Charge transfer with three strictly correlated electrons on 7 sites of a square lattice

A finite lattice model has three electrons, at most one per site. The sites are A (1,0), B (1,1), C (1,2), D (2,2), E (3,2), F (0,3), G (1,3):

    A
    B
    C D E
  F G

The softened Coulomb pair energy 120/√(r² + 1) is rounded to w = 85, 69, 54, 49, 40, 38, 36 at squared distances r² = 1, 2, 4, 5, 8, 9, 10. For 0 ≤ x ≤ 0.7 the mean occupations are ρ = A 0.2 + x, B 0.7 − x, C x, D 0.2 + x, E 0.7 − x, F 0.8 − x, G 0.4. A plan is a mixture of configurations (lists of occupied sites) with these means, and V(x) is the least mean repulsion of any plan.

The pair energies are
   B  C  D  E  F  G
A 85 54 49 40 36 38
B    85 69 49 49 54
C       85 54 69 85
D          85 49 69
E             36 49
F                85

Lower bounds. For a potential u on the sites, let c be the least of repulsion minus summed u over the 35 configurations. Averaging over a plan gives V(x) ≥ c + Σ u_i ρ_i(x), a line of slope u_A + u_C + u_D − u_B − u_E − u_F. Each u below is optimal at the stated x, and a configuration that attains c is in brackets.
1. At x = 0, u = (0, 29, 54, 40, 11, 47, 65) has c = 134 − 87 = 47 (ADF) and Σuρ = 99.6 + 7x, so V ≥ 146.6 + 7x.
2. At x = 0.7, u = (0, 33, 69, 48, 4, 15, 37) has c = 188 − 117 = 71 (ACD) and Σuρ = 62.3 + 65x, so V ≥ 133.3 + 65x.
3. Lines 1 and 2 cross at x ≈ 0.23, where u = (0, 33, 58, 33, 0, 11, 29) has c = 148 − 58 = 90 (ACE) and Σuρ = 50.1 + 47x, so V ≥ 140.1 + 47x.
4. Lines 1 and 3 cross at x ≈ 0.16, where u = (0, 33, 58, 33, 0, 36, 54) has c = 159 − 94 = 65 (ACF) and Σuρ = 80.1 + 22x, so V ≥ 145.1 + 22x.
5. Lines 2 and 3 cross at x ≈ 0.38, where u = (0, 33, 62, 41, 4, 11, 33) has c = 148 − 66 = 82 (ACE) and Σuρ = 56.1 + 55x, so V ≥ 138.1 + 55x.
6. Lines 2 and 5 cross at x = 0.48, where u = (0, 33, 65, 44, 4, 11, 33) has c = 188 − 109 = 79 (ACD) and Σuρ = 56.7 + 61x, so V ≥ 135.7 + 61x.

Upper bounds. At both ends, and wherever the highest line changes, a plan attains it:
x = 0: 0.4 BEF + 0.2 ADF + 0.2 BEG + 0.1 BFG + 0.1 EFG costs 0.4·134 + 0.2·134 + 0.2·152 + 0.1·188 + 0.1·170 = 146.6.
Lines 1 and 4, x = 1.5/15 = 0.1: 0.3 ADF + 0.3 BEG + 0.2 BEF + 0.1 BFG + 0.1 CEF costs 0.3·134 + 0.3·152 + 0.2·134 + 0.1·188 + 0.1·159 = 147.3.
Lines 4 and 3, x = 5/25 = 0.2: 0.3 ADF + 0.3 BEG + 0.1 ACG + 0.1 BDF + 0.1 BEF + 0.1 CEF costs 0.3·134 + 0.3·152 + 0.1·177 + 0.1·167 + 0.1·134 + 0.1·159 = 149.5.
Lines 3 and 5, x = 2/8 = 0.25: 0.3 ADF + 0.3 BEG + 0.15 BDF + 0.1 ACG + 0.1 CEF + 0.05 ACE costs 0.3·134 + 0.3·152 + 0.15·167 + 0.1·177 + 0.1·159 + 0.05·148 = 151.85.
Lines 5 and 6, x = 2.4/6 = 0.4: 0.3 ADG + 0.3 BDF + 0.2 ACE + 0.1 ACG + 0.1 CEF costs 0.3·156 + 0.3·167 + 0.2·148 + 0.1·177 + 0.1·159 = 160.1.
Lines 6 and 2, x = 2.4/4 = 0.6: 0.4 ACD + 0.3 ADG + 0.1 ACG + 0.1 BDF + 0.1 CEF costs 0.4·188 + 0.3·156 + 0.1·177 + 0.1·167 + 0.1·159 = 172.3.
x = 0.7: 0.5 ACD + 0.3 ADG + 0.1 ACG + 0.1 CDF costs 0.5·188 + 0.3·156 + 0.1·177 + 0.1·203 = 178.8.
Mixing neighbouring plans attains it in between, so V is exact throughout. Its greatest sag below its end-to-end chord is 6.3, and relative to that the largest gap was 42% with 2 lines, 16% with 3 or 4 and 7.6% with 5.

At a kink two potentials are optimal, so their difference stops a combination of counts n from fluctuating:
x | slope | in every optimal plan
0.1 | 7 → 22 | 15n(BC) + 11n(A) + 4n(D) = 15, and also n(ABC) = 1
0.2 | 22 → 47 | n(FG) = 1
0.25 | 47 → 55 | 2n(D) + n(CEG) = 2
0.4 | 55 → 61 | n(CD) = 1
0.6 | 61 → 65 | n(ABE) = 1
For any bias b between 22 and 47, V(x) − bx is least at x = 0.2.